Truncating the repulsion without losing the lower bound

Example 1: silanethione, in cc-pVDZ

Silanethione (H₂SSi, SMILES S=[SiH2]). Its nuclei are fixed at these points, in Å:
S 0 0 1.042
Si 0 0 −0.936
H3 0 −1.184 −1.781
H4 0 1.184 −1.781
We keep 12 electrons in 36 localized RHF/cc-pVDZ orbitals, and freeze 20 core electrons. Filled in Hartree–Fock: 1 = s(S), 2 = py(S), 3 = σ(S–Si), 4 = πx(S–Si), 5 = σ(Si–H3), 6 = σ(Si–H4). Empty: 7 = σ*(S–Si), 8 = πx*(S–Si), 9 = σ*(Si–H3), 10 = σ*(Si–H4). Outer (empty, and beyond the valence shells): 11–19 = s, px, py, pz, dxy, dyz, dz², dxz, dx²−y² on S; 20–28 = s, px, py, pz, dxy, dyz, dz², dxz, dx²−y² on Si; 29–32 = s, px, py, pz on H3; 33–36 = s, px, py, pz on H4.

H is the Hamiltonian in these orbitals, defined by its integrals rounded to doubles, and E₀ is its lowest singlet energy, in this finite basis and not the continuum. Energies are in millihartree, measured from the Hartree–Fock energy, rounded to −687.62499 hartree. Hartree–Fock means the solution that our iterations reach, which need not be the lowest. Bounds are proved, rounding errors included, and other numbers are only computed. The bounds are rounded outwards, and the windows between them come from the printed numbers. A solve can stop short of its optimum, usually by under 0.1 millihartree, so two solves of the same program can differ slightly.

A lower bound comes from a semidefinite program that writes H minus the bound as a sum of squares, plus terms that vanish at this electron number and spin. The P, Q and G conditions supply the squares O†O in which O is a sum of terms a_p a_q (P), of terms a†_p a†_q (Q), or of terms a†_p a_q and a constant (G). The T2′ condition supplies (C + u)†(C + u) + (C + v)(C + v)†, whose three-body parts cancel. Here C is a sum of cubic terms a†_p a_q a_r, and u and v are sums of single annihilators. We use the doublet part of T2′, in which C has spin ½ and is a sum of terms E_pq a_r, where E_pq = a†_p↑ a_q↑ + a†_p↓ a_q↓. The dual program minimizes the energy over one- and two-electron density matrices that give the vanishing terms a zero mean and no allowed square a negative one. No real state need have these relaxed density matrices.

An upper bound comes from a trial state, for which we try two or more choices of orbitals and starting point, suggested by a rough solve with T2′, and keep the most promising. Apart from the bound, we compute the state's second-order perturbation correction, from a random sample of its terms if there are too many to sum.

A selected-CI trial state of about 1 million determinants in localized orbitals gives E₀ ≤ −258.0, and second-order perturbation theory would lower its energy by 4.6. P, Q and G give E₀ ≥ −339.1, so the window between the bounds is 81.1 wide. Adding T2′ gives E₀ ≥ −266.2, a window of 8.2.

Large calculations often approximate the integrals by a few factors, but simply dropping the rest could move the energy either way. Here is a truncation that can only lower it. As a matrix on the 36·37/2 = 666 pairs of orbitals, (pq|rs) is positive semidefinite, so it is a sum of products L_pq L_rs, with symmetric factors L. Let L̂ = Σ L_pq a†_p a_q, summed over spin. Each factor contributes ½L̂² to H, less a one-electron term that cancels the self-repulsion. We keep every one-electron term. But for all except the first k factors we replace ½L̂² by its tangent ℓL̂ − ½ℓ², which lowers H by the square ½(L̂ − ℓ)². We then bound what is left with P, Q, G and T2′.

With ℓ equal to the trial state's mean of L̂, the loss is, to first order, half the sum of the dropped factors' variances, unless the truncation brings another state down. Any orthogonal mixing of the factors gives the same integrals, so we compare four ways to choose them. For each we show some factors, with their largest elements L_pq in √hartree, and then truncate further and further.

Eigenvectors. Diagonalize the matrix (pq|rs) on ordered pairs, and take the largest eigenvalues first.
factor | largest elements | Σ L_pq² | variance in the trial state
1 | 0.62 at 3,3: σ(S–Si), σ(S–Si); 0.57 at 7,7; 0.57 at 17,17 | 10000 | 57
2 | 0.45 at 1,1: s(S), s(S); 0.41 at 19,19; 0.41 at 15,15 | 3700 | 230
3 | 0.50 at 32,32: outer pz(H3), outer pz(H3); −0.50 at 36,36; −0.49 at 34,34 | 2600 | 200
5 | 0.20 at 15,2: outer dxy(S), py(S); 0.18 at 4,3; 0.18 at 12,11 | 970 | 280
37 | 0.13 at 36,36: outer pz(H4), outer pz(H4); −0.13 at 32,32; 0.08 at 31,31 | 110 | 23
55 | 0.07 at 33,33: outer s(H4), outer s(H4); −0.07 at 29,29; 0.05 at 32,31 | 78 | 17
60 | 0.08 at 28,8: outer dx²−y²(Si), πx*(S–Si); −0.05 at 28,4; 0.05 at 24,10 | 65 | 16
Keeping the first k:
k | largest error in an integral | half the dropped variance in Hartree–Fock | in the trial state | E₀ ≥ | loss
232 | 0.014 | 0.18 | 0.18 | −266.4 | 0.2
148 | 0.94 | 4.9 | 4.9 | −271.1 | 4.9
121 | 1.7 | 11 | 11 | −277.0 | 10.8
82 | 11 | 43 | 43 | −310.0 | 43.8
59 | 19 | 130 | 140 | −406.0 | 139.8
39 | 37 | 400 | 410 | −685.5 | 419.3

Pivoted Cholesky. Each factor removes the largest remaining diagonal element (pq|pq).
factor | largest elements | Σ L_pq² | variance in the trial state
1 | 0.88 at 34,34: outer px(H4), outer px(H4); 0.78 at 36,36; 0.78 at 35,35 | 5400 | 110
2 | 0.85 at 30,30: outer px(H3), outer px(H3); 0.74 at 32,32; 0.73 at 31,31 | 4000 | 130
3 | 0.72 at 1,1: s(S), s(S); 0.64 at 17,17; 0.63 at 16,16 | 5100 | 200
5 | 0.42 at 32,32: outer pz(H3), outer pz(H3); 0.20 at 31,31; 0.17 at 5,5 | 350 | 20
44 | 0.16 at 12,12: outer px(S), outer px(S); 0.07 at 11,11; 0.06 at 13,13 | 59 | 9.3
51 | 0.15 at 28,8: outer dx²−y²(Si), πx*(S–Si); −0.09 at 28,4; 0.07 at 28,21 | 160 | 42
57 | 0.13 at 16,2: outer dyz(S), py(S); 0.07 at 19,3; 0.06 at 19,7 | 90 | 55
Keeping the first k:
k | largest error in an integral | half the dropped variance in Hartree–Fock | in the trial state | E₀ ≥ | loss
232 | 0.036 | 0.67 | 0.67 | −266.9 | 0.7
148 | 0.96 | 17 | 17 | −282.8 | 16.6
121 | 2.5 | 32 | 32 | −298.9 | 32.7
82 | 8.8 | 170 | 170 | −438.8 | 172.6
59 | 16 | 410 | 400 | −675.1 | 408.9

Fluctuations in Hartree–Fock. Mix the factors so that their covariance matrix in Hartree–Fock is diagonal, and take the largest variance first. To break ties, we first add 10⁻⁴ times their overlap matrix Σ L_pq L′_pq.
factor | largest elements | Σ L_pq² | variance in the trial state
1 | 0.44 at 1,1: s(S), s(S); 0.39 at 19,19; 0.39 at 15,15 | 2300 | 350
2 | 0.46 at 3,3: σ(S–Si), σ(S–Si); 0.26 at 7,7; 0.24 at 26,26 | 1600 | 300
3 | 0.24 at 15,2: outer dxy(S), py(S); 0.22 at 4,1; 0.20 at 19,4 | 900 | 310
5 | 0.25 at 1,1: s(S), s(S); 0.20 at 9,5; 0.20 at 10,6 | 1100 | 270
6 | 0.41 at 36,36: outer pz(H4), outer pz(H4); −0.41 at 32,32; 0.40 at 34,34 | 1900 | 250
15 | 0.11 at 16,1: outer dyz(S), s(S); −0.11 at 32,5; 0.11 at 36,6 | 430 | 140
50 | 0.10 at 28,8: outer dx²−y²(Si), πx*(S–Si); −0.06 at 28,4; −0.05 at 21,20 | 79 | 21
Keeping the first k:
k | largest error in an integral | half the dropped variance in Hartree–Fock | in the trial state | E₀ ≥ | loss
232 | 0.28 | under 0.001 | 0.051 | −266.3 | 0.1
148 | 11 | 0.012 | 1.3 | −267.6 | 1.4
121 | 20 | 0.090 | 3.1 | −269.7 | 3.5
82 | 48 | 2.0 | 8.6 | −275.8 | 9.6
59 | 270 | 24 | 34 | −302.5 | 36.3
39 | 330 | 190 | 210 | −488.1 | 221.9

Fluctuations in the trial state. Do the same with their covariance in the trial state.
factor | largest elements | Σ L_pq² | variance in the trial state
1 | 0.39 at 19,19: outer dx²−y²(S), outer dx²−y²(S); 0.39 at 15,15; 0.38 at 1,1 | 2100 | 350
2 | 0.24 at 15,2: outer dxy(S), py(S); 0.22 at 4,1; 0.20 at 12,11 | 890 | 310
3 | 0.40 at 3,3: σ(S–Si), σ(S–Si); 0.23 at 26,26; 0.22 at 28,28 | 1400 | 300
5 | 0.26 at 1,1: s(S), s(S); 0.20 at 10,6; 0.20 at 9,5 | 1200 | 270
16 | 0.18 at 17,1: outer dz²(S), s(S); 0.16 at 17,17; 0.12 at 14,14 | 380 | 130
58 | 0.09 at 16,16: outer dyz(S), outer dyz(S); 0.08 at 19,19; 0.08 at 15,15 | 140 | 6.4
71 | 0.08 at 21,20: outer px(Si), outer s(Si); −0.04 at 31,30; 0.04 at 35,34 | 37 | 1.8
Keeping the first k:
k | largest error in an integral | half the dropped variance in Hartree–Fock | in the trial state | E₀ ≥ | loss
232 | 0.13 | 0.0045 | 0.017 | −266.2 | within rounding
148 | 4.3 | 0.15 | 0.46 | −266.7 | 0.5
121 | 8.2 | 0.46 | 1.4 | −267.8 | 1.6
82 | 190 | 2.6 | 7.6 | −274.5 | 8.3
59 | 260 | 25 | 34 | −302.1 | 35.9
39 | 330 | 190 | 210 | −486.3 | 220.1

The point ℓ can matter too. Any other choice adds ½ Σ (⟨L̂⟩ − ℓ)² to the first-order loss. Keeping 148 eigenvectors:
ℓ for each factor | that addition, in the trial state | E₀ ≥ | loss
its mean in the trial state | 0 | −271.1 | 4.9
its mean in Hartree–Fock | 0.0035 | −271.2 | 5.0
0 | 2.1 | −273.2 | 7.0

Among these tries, the fewest factors that still beat P, Q and G on the whole H are 59 for Hartree–Fock fluctuations, 59 for trial-state fluctuations, 82 for eigenvectors and 121 for Cholesky factors.

Example 2: the molecule C₃H₆Si (SMILES C=C=C[SiH3]) with its C1–C2 bond stretched to 1.50 Å, in the valence orbitals of 6-31G

The definitions and methods carry over from above, with every symbol now referring to this example.

The molecule C₃H₆Si (SMILES C=C=C[SiH3], with its heavy atoms numbered from the left), with its C1–C2 bond stretched from 1.29 to 1.50 Å. Its nuclei are fixed at these points, in Å:
C1 −0.417 −2.529 0
C2 0.257 −1.189 0
C3 0.785 −0.006 0
Si −0.21 1.594 0
H5 −0.664 −3.04 0.916
H6 −0.664 −3.04 −0.916
H7 1.864 0.088 0
H8 0.147 2.365 1.195
H9 0.147 2.365 −1.195
H10 −1.64 1.289 0
We keep 22 electrons in 22 localized RHF/6-31G valence orbitals, freeze 16 core electrons and leave out everything beyond the span of the intrinsic atomic orbitals (built on a minimal ANO-RCC basis). Filled in Hartree–Fock: 1 = σ(C1–C2), 2 = π(C1–C2), 3 = σ(C1–H5), 4 = σ(C1–H6), 5 = σ(C2–C3), 6 = πz(C2–C3), 7 = σ(C3–Si), 8 = σ(C3–H7), 9 = σ(Si–H8), 10 = σ(Si–H9), 11 = σ(Si–H10). Empty: 12 = σ*(C1–C2), 13 = π*(C1–C2), 14 = σ*(C1–H5), 15 = σ*(C1–H6), 16 = σ*(C2–C3), 17 = πz*(C2–C3), 18 = σ*(C3–Si), 19 = σ*(C3–H7), 20 = σ*(Si–H8), 21 = σ*(Si–H9), 22 = σ*(Si–H10).

Energies are in millihartree, measured from the Hartree–Fock energy, rounded to −405.81653 hartree.

A selected-CI trial state of about 1 million determinants in localized orbitals gives E₀ ≤ −271.3, and second-order perturbation theory would lower its energy by 0.85. P, Q and G give E₀ ≥ −372.5, so the window between the bounds is 101.2 wide. Adding T2′ gives E₀ ≥ −275.3, a window of 4.0.

Eigenvectors.
factor | largest elements | Σ L_pq² | variance in the trial state
1 | 0.70 at 16,16: σ*(C2–C3), σ*(C2–C3); 0.69 at 5,5; 0.65 at 12,12 | 6400 | 51
2 | 0.46 at 3,3: σ(C1–H5), σ(C1–H5); 0.46 at 4,4; 0.45 at 15,15 | 2500 | 200
3 | 0.38 at 10,10: σ(Si–H9), σ(Si–H9); 0.38 at 9,9; 0.38 at 11,11 | 1700 | 160
5 | 0.29 at 4,4: σ(C1–H6), σ(C1–H6); −0.29 at 3,3; 0.27 at 15,15 | 670 | 150
9 | 0.25 at 14,3: σ*(C1–H5), σ(C1–H5); 0.25 at 15,4; 0.17 at 1,1 | 510 | 240
26 | 0.13 at 6,6: πz(C2–C3), πz(C2–C3); 0.12 at 17,17; −0.11 at 13,13 | 82 | 13
41 | 0.09 at 11,11: σ(Si–H10), σ(Si–H10); 0.07 at 22,11; −0.05 at 9,9 | 38 | 17
Keeping the first k:
k | largest error in an integral | half the dropped variance in Hartree–Fock | in the trial state | E₀ ≥ | loss
144 | 7.7×10⁻⁴ | 0.018 | 0.018 | −275.3 | within rounding
92 | 0.033 | 0.87 | 0.86 | −276.1 | 0.8
73 | 1.1 | 7.4 | 7.7 | −283.0 | 7.7
55 | 2.7 | 35 | 38 | −313.2 | 37.9
32 | 14 | 220 | 220 | −497.1 | 221.8
20 | 34 | 480 | 460 | −747.9 | 472.6

Pivoted Cholesky.
factor | largest elements | Σ L_pq² | variance in the trial state
1 | 0.87 at 5,5: σ(C2–C3), σ(C2–C3); 0.80 at 16,16; 0.61 at 17,17 | 4500 | 120
2 | 0.79 at 4,4: σ(C1–H6), σ(C1–H6); 0.74 at 15,15; 0.44 at 14,14 | 2300 | 120
3 | 0.72 at 9,9: σ(Si–H8), σ(Si–H8); 0.62 at 20,20; 0.34 at 21,21 | 1600 | 83
5 | 0.65 at 8,8: σ(C3–H7), σ(C3–H7); 0.59 at 19,19; 0.22 at 7,7 | 1100 | 130
8 | 0.57 at 1,1: σ(C1–C2), σ(C1–C2); 0.46 at 12,12; 0.24 at 2,2 | 900 | 130
9 | 0.48 at 7,7: σ(C3–Si), σ(C3–Si); 0.28 at 18,18; −0.12 at 17,6 | 570 | 130
17 | 0.26 at 6,5: πz(C2–C3), σ(C2–C3); 0.19 at 17,16; 0.09 at 17,1 | 300 | 50
Keeping the first k:
k | largest error in an integral | half the dropped variance in Hartree–Fock | in the trial state | E₀ ≥ | loss
144 | 0.0029 | 0.049 | 0.048 | −275.3 | within rounding
92 | 0.11 | 2.3 | 2.3 | −277.5 | 2.2
73 | 1.2 | 19 | 19 | −294.4 | 19.1
55 | 5.1 | 77 | 76 | −351.4 | 76.1
32 | 21 | 440 | 420 | −704.4 | 429.1

Fluctuations in Hartree–Fock.
factor | largest elements | Σ L_pq² | variance in the trial state
1 | 0.29 at 16,5: σ*(C2–C3), σ(C2–C3); 0.28 at 17,6; −0.27 at 12,1 | 990 | 420
2 | 0.31 at 16,16: σ*(C2–C3), σ*(C2–C3); 0.31 at 7,7; 0.28 at 5,5 | 1600 | 370
3 | 0.44 at 16,16: σ*(C2–C3), σ*(C2–C3); 0.43 at 5,5; 0.40 at 12,12 | 1600 | 280
5 | 0.33 at 11,11: σ(Si–H10), σ(Si–H10); 0.28 at 22,22; −0.25 at 22,11 | 600 | 190
11 | 0.20 at 14,14: σ*(C1–H5), σ*(C1–H5); 0.20 at 15,15; −0.20 at 10,10 | 710 | 120
35 | 0.03 at 22,9: σ*(Si–H10), σ(Si–H8); −0.03 at 22,10; −0.03 at 20,11 | 8.5 | 8.5
42 | 0.18 at 13,13: π*(C1–C2), π*(C1–C2); 0.17 at 21,21; 0.17 at 20,20 | 500 | 5.7
Keeping the first k:
k | largest error in an integral | half the dropped variance in Hartree–Fock | in the trial state | E₀ ≥ | loss
144 | 0.060 | under 0.001 | 0.048 | −275.3 | within rounding
92 | 13 | 0.021 | 3.7 | −279.1 | 3.8
73 | 17 | 0.30 | 6.3 | −281.9 | 6.6
55 | 280 | 4.9 | 15 | −290.8 | 15.5
32 | 370 | 64 | 79 | −358.7 | 83.4
20 | 400 | 280 | 290 | −579.0 | 303.7

Fluctuations in the trial state.
factor | largest elements | Σ L_pq² | variance in the trial state
1 | 0.32 at 16,5: σ*(C2–C3), σ(C2–C3); 0.30 at 17,6; −0.23 at 12,1 | 980 | 430
2 | 0.27 at 12,12: σ*(C1–C2), σ*(C1–C2); −0.26 at 16,16; 0.25 at 3,3 | 1400 | 380
3 | 0.46 at 16,16: σ*(C2–C3), σ*(C2–C3); 0.45 at 5,5; 0.39 at 17,17 | 1600 | 280
5 | 0.24 at 14,14: σ*(C1–H5), σ*(C1–H5); −0.24 at 15,15; −0.24 at 14,3 | 440 | 210
10 | 0.15 at 11,11: σ(Si–H10), σ(Si–H10); 0.15 at 22,22; 0.14 at 20,20 | 480 | 130
13 | 0.14 at 8,8: σ(C3–H7), σ(C3–H7); −0.14 at 5,5; 0.11 at 19,7 | 310 | 110
22 | 0.09 at 13,2: π*(C1–C2), π(C1–C2); −0.08 at 17,6; 0.08 at 16,12 | 79 | 46
Keeping the first k:
k | largest error in an integral | half the dropped variance in Hartree–Fock | in the trial state | E₀ ≥ | loss
144 | 0.0092 | 0.0022 | 0.0053 | −275.3 | within rounding
92 | 1.0 | 0.17 | 0.31 | −275.6 | 0.3
73 | 190 | 1.1 | 2.2 | −277.5 | 2.2
55 | 250 | 7.1 | 13 | −288.5 | 13.2
32 | 370 | 64 | 79 | −358.5 | 83.2
20 | 420 | 290 | 290 | −577.8 | 302.5

The point ℓ can matter too. Keeping 73 eigenvectors:
ℓ for each factor | that addition, in the trial state | E₀ ≥ | loss
its mean in the trial state | 0 | −283.0 | 7.7
its mean in Hartree–Fock | 0.022 | −283.1 | 7.8
0 | 0.77 | −283.8 | 8.5

Among these tries, the fewest factors that still beat P, Q and G on the whole H are 32 for Hartree–Fock fluctuations, 32 for trial-state fluctuations, 55 for eigenvectors and 55 for Cholesky factors.

Example 3: the molecule C₃H₅NS (SMILES C=C=CNS), in STO-3G

The definitions and methods carry over from above, with every symbol now referring to this example.

The molecule C₃H₅NS (SMILES C=C=CNS, with its heavy atoms numbered from the left). Its nuclei are fixed at these points, in Å:
C1 0.16 −0.195 −3.005
C2 0.033 0.175 −1.771
C3 −0.153 0.54 −0.534
N −0.469 −0.335 0.514
S 0.249 −0.047 2.045
H6 −0.69 −0.296 −3.664
H7 1.127 −0.401 −3.44
H8 −0.114 1.579 −0.237
H9 −0.392 −1.311 0.247
H10 −0.869 0.402 2.638
We keep 28 electrons in 25 localized RHF/STO-3G orbitals, and freeze 18 core electrons. Filled in Hartree–Fock: 1 = σ(C1–C2), 2 = π(C1–C2), 3 = σ(C1–H6), 4 = σ(C1–H7), 5 = σ(C2–C3), 6 = π(C2–C3), 7 = σ(C3–N), 8 = σ(C3–H8), 9 = sp(N), 10 = σ(N–S), 11 = σ(N–H9), 12 = sp(S), 13 = p(S), 14 = σ(S–H10). Empty: 15 = σ*(C1–C2), 16 = π*(C1–C2), 17 = σ*(C1–H6), 18 = σ*(C1–H7), 19 = σ*(C2–C3), 20 = π*(C2–C3), 21 = σ*(C3–N), 22 = σ*(C3–H8), 23 = σ*(N–S), 24 = σ*(N–H9), 25 = σ*(S–H10).

Energies are in millihartree, measured from the Hartree–Fock energy, rounded to −561.90148 hartree.

A selected-CI trial state of about 1 million determinants in localized orbitals gives E₀ ≤ −319.6, and second-order perturbation theory would lower its energy by 1.8. P, Q and G give E₀ ≥ −433.1, so the window between the bounds is 113.5 wide. Adding T2′ gives E₀ ≥ −325.2, a window of 5.6.

Eigenvectors.
factor | largest elements | Σ L_pq² | variance in the trial state
1 | 0.68 at 19,19: σ*(C2–C3), σ*(C2–C3); 0.67 at 21,21; 0.66 at 7,7 | 7500 | 54
2 | 0.49 at 15,15: σ*(C1–C2), σ*(C1–C2); 0.47 at 1,1; 0.44 at 18,18 | 3200 | 200
3 | 0.40 at 19,19: σ*(C2–C3), σ*(C2–C3); 0.39 at 5,5; 0.34 at 22,22 | 2000 | 240
5 | 0.33 at 8,8: σ(C3–H8), σ(C3–H8); 0.32 at 22,22; −0.28 at 20,6 | 1200 | 330
21 | 0.10 at 21,7: σ*(C3–N), σ(C3–N); −0.07 at 12,12; −0.07 at 5,5 | 210 | 120
35 | 0.09 at 11,11: σ(N–H9), σ(N–H9); 0.09 at 24,11; −0.09 at 9,9 | 87 | 37
46 | 0.06 at 19,5: σ*(C2–C3), σ(C2–C3); −0.05 at 13,13; 0.05 at 23,13 | 64 | 39
Keeping the first k:
k | largest error in an integral | half the dropped variance in Hartree–Fock | in the trial state | E₀ ≥ | loss
162 | 3.1×10⁻⁴ | 0.0065 | 0.0064 | −325.2 | within rounding
111 | 0.022 | 0.46 | 0.45 | −325.7 | 0.5
84 | 0.64 | 4.7 | 4.9 | −330.2 | 5.0
54 | 8.0 | 39 | 44 | −369.7 | 44.5
40 | 35 | 240 | 230 | −564.3 | 239.1
24 | 39 | 580 | 550 | −887.4 | 562.2

Pivoted Cholesky.
factor | largest elements | Σ L_pq² | variance in the trial state
1 | 0.88 at 9,9: sp(N), sp(N); 0.62 at 7,7; 0.61 at 11,11 | 4400 | 180
2 | 0.83 at 1,1: σ(C1–C2), σ(C1–C2); 0.77 at 15,15; 0.61 at 2,2 | 3900 | 150
3 | 0.75 at 8,8: σ(C3–H8), σ(C3–H8); 0.70 at 22,22; 0.35 at 19,19 | 1900 | 150
5 | 0.68 at 3,3: σ(C1–H6), σ(C1–H6); 0.62 at 17,17; 0.26 at 18,18 | 1200 | 120
12 | 0.36 at 17,3: σ*(C1–H6), σ(C1–H6); 0.12 at 18,4; 0.11 at 16,2 | 370 | 250
15 | 0.34 at 18,4: σ*(C1–H7), σ(C1–H7); −0.08 at 18,18; 0.08 at 16,2 | 290 | 210
20 | 0.27 at 6,5: π(C2–C3), σ(C2–C3); 0.20 at 20,19; 0.09 at 20,1 | 330 | 52
Keeping the first k:
k | largest error in an integral | half the dropped variance in Hartree–Fock | in the trial state | E₀ ≥ | loss
162 | 0.0012 | 0.021 | 0.021 | −325.3 | 0.1
111 | 0.065 | 1.2 | 1.2 | −326.5 | 1.3
84 | 0.52 | 9.7 | 9.7 | −335.0 | 9.8
54 | 12 | 200 | 200 | −524.3 | 199.1
40 | 23 | 520 | 490 | −832.5 | 507.3

Fluctuations in Hartree–Fock.
factor | largest elements | Σ L_pq² | variance in the trial state
1 | 0.31 at 16,2: π*(C1–C2), π(C1–C2); −0.28 at 20,6; 0.28 at 15,1 | 1000 | 430
2 | 0.28 at 19,19: σ*(C2–C3), σ*(C2–C3); 0.26 at 22,22; 0.26 at 8,8 | 1500 | 400
3 | 0.54 at 9,9: sp(N), sp(N); 0.41 at 7,7; 0.39 at 21,21 | 1800 | 400
5 | 0.36 at 25,14: σ*(S–H10), σ(S–H10); 0.32 at 12,12; 0.30 at 13,13 | 740 | 250
8 | 0.32 at 24,24: σ*(N–H9), σ*(N–H9); 0.27 at 11,11; 0.21 at 22,22 | 690 | 180
24 | 0.16 at 13,12: p(S), sp(S); −0.13 at 23,13; 0.12 at 14,13 | 170 | 60
34 | 0.24 at 1,1: σ(C1–C2), σ(C1–C2); −0.21 at 5,5; 0.17 at 15,15 | 280 | 33
Keeping the first k:
k | largest error in an integral | half the dropped variance in Hartree–Fock | in the trial state | E₀ ≥ | loss
162 | 0.027 | under 0.001 | 0.016 | −325.3 | 0.1
111 | 9.7 | 0.011 | 2.4 | −327.7 | 2.5
84 | 19 | 0.37 | 5.9 | −331.5 | 6.3
54 | 330 | 13 | 24 | −351.1 | 25.9
40 | 390 | 52 | 68 | −398.5 | 73.3
24 | 410 | 320 | 340 | −679.2 | 354.0

Fluctuations in the trial state.
factor | largest elements | Σ L_pq² | variance in the trial state
1 | 0.28 at 20,6: π*(C2–C3), π(C2–C3); −0.27 at 16,2; 0.26 at 19,5 | 910 | 440
2 | 0.39 at 9,9: sp(N), sp(N); −0.30 at 21,7; 0.28 at 10,10 | 1300 | 410
3 | 0.43 at 21,21: σ*(C3–N), σ*(C3–N); 0.41 at 7,7; 0.36 at 9,9 | 1800 | 380
5 | 0.36 at 25,14: σ*(S–H10), σ(S–H10); 0.33 at 12,12; 0.31 at 13,13 | 700 | 250
16 | 0.21 at 14,14: σ(S–H10), σ(S–H10); 0.19 at 25,25; 0.16 at 10,10 | 580 | 110
19 | 0.16 at 3,3: σ(C1–H6), σ(C1–H6); 0.13 at 17,17; −0.11 at 4,4 | 280 | 96
34 | 0.21 at 1,1: σ(C1–C2), σ(C1–C2); −0.19 at 5,5; 0.14 at 15,15 | 250 | 33
Keeping the first k:
k | largest error in an integral | half the dropped variance in Hartree–Fock | in the trial state | E₀ ≥ | loss
162 | 0.0083 | under 0.001 | 0.0017 | −325.2 | within rounding
111 | 0.70 | 0.072 | 0.14 | −325.4 | 0.2
84 | 12 | 1.1 | 1.8 | −327.1 | 1.9
54 | 320 | 14 | 24 | −350.3 | 25.1
40 | 390 | 52 | 68 | −397.9 | 72.7
24 | 410 | 320 | 330 | −677.2 | 352.0

The point ℓ can matter too. Keeping 84 eigenvectors:
ℓ for each factor | that addition, in the trial state | E₀ ≥ | loss
its mean in the trial state | 0 | −330.2 | 5.0
its mean in Hartree–Fock | 0.0032 | −330.2 | 5.0
0 | 0.33 | −330.5 | 5.3

Among these tries, the fewest factors that still beat P, Q and G on the whole H are 40 for Hartree–Fock fluctuations, 40 for trial-state fluctuations, 54 for eigenvectors and 84 for Cholesky factors.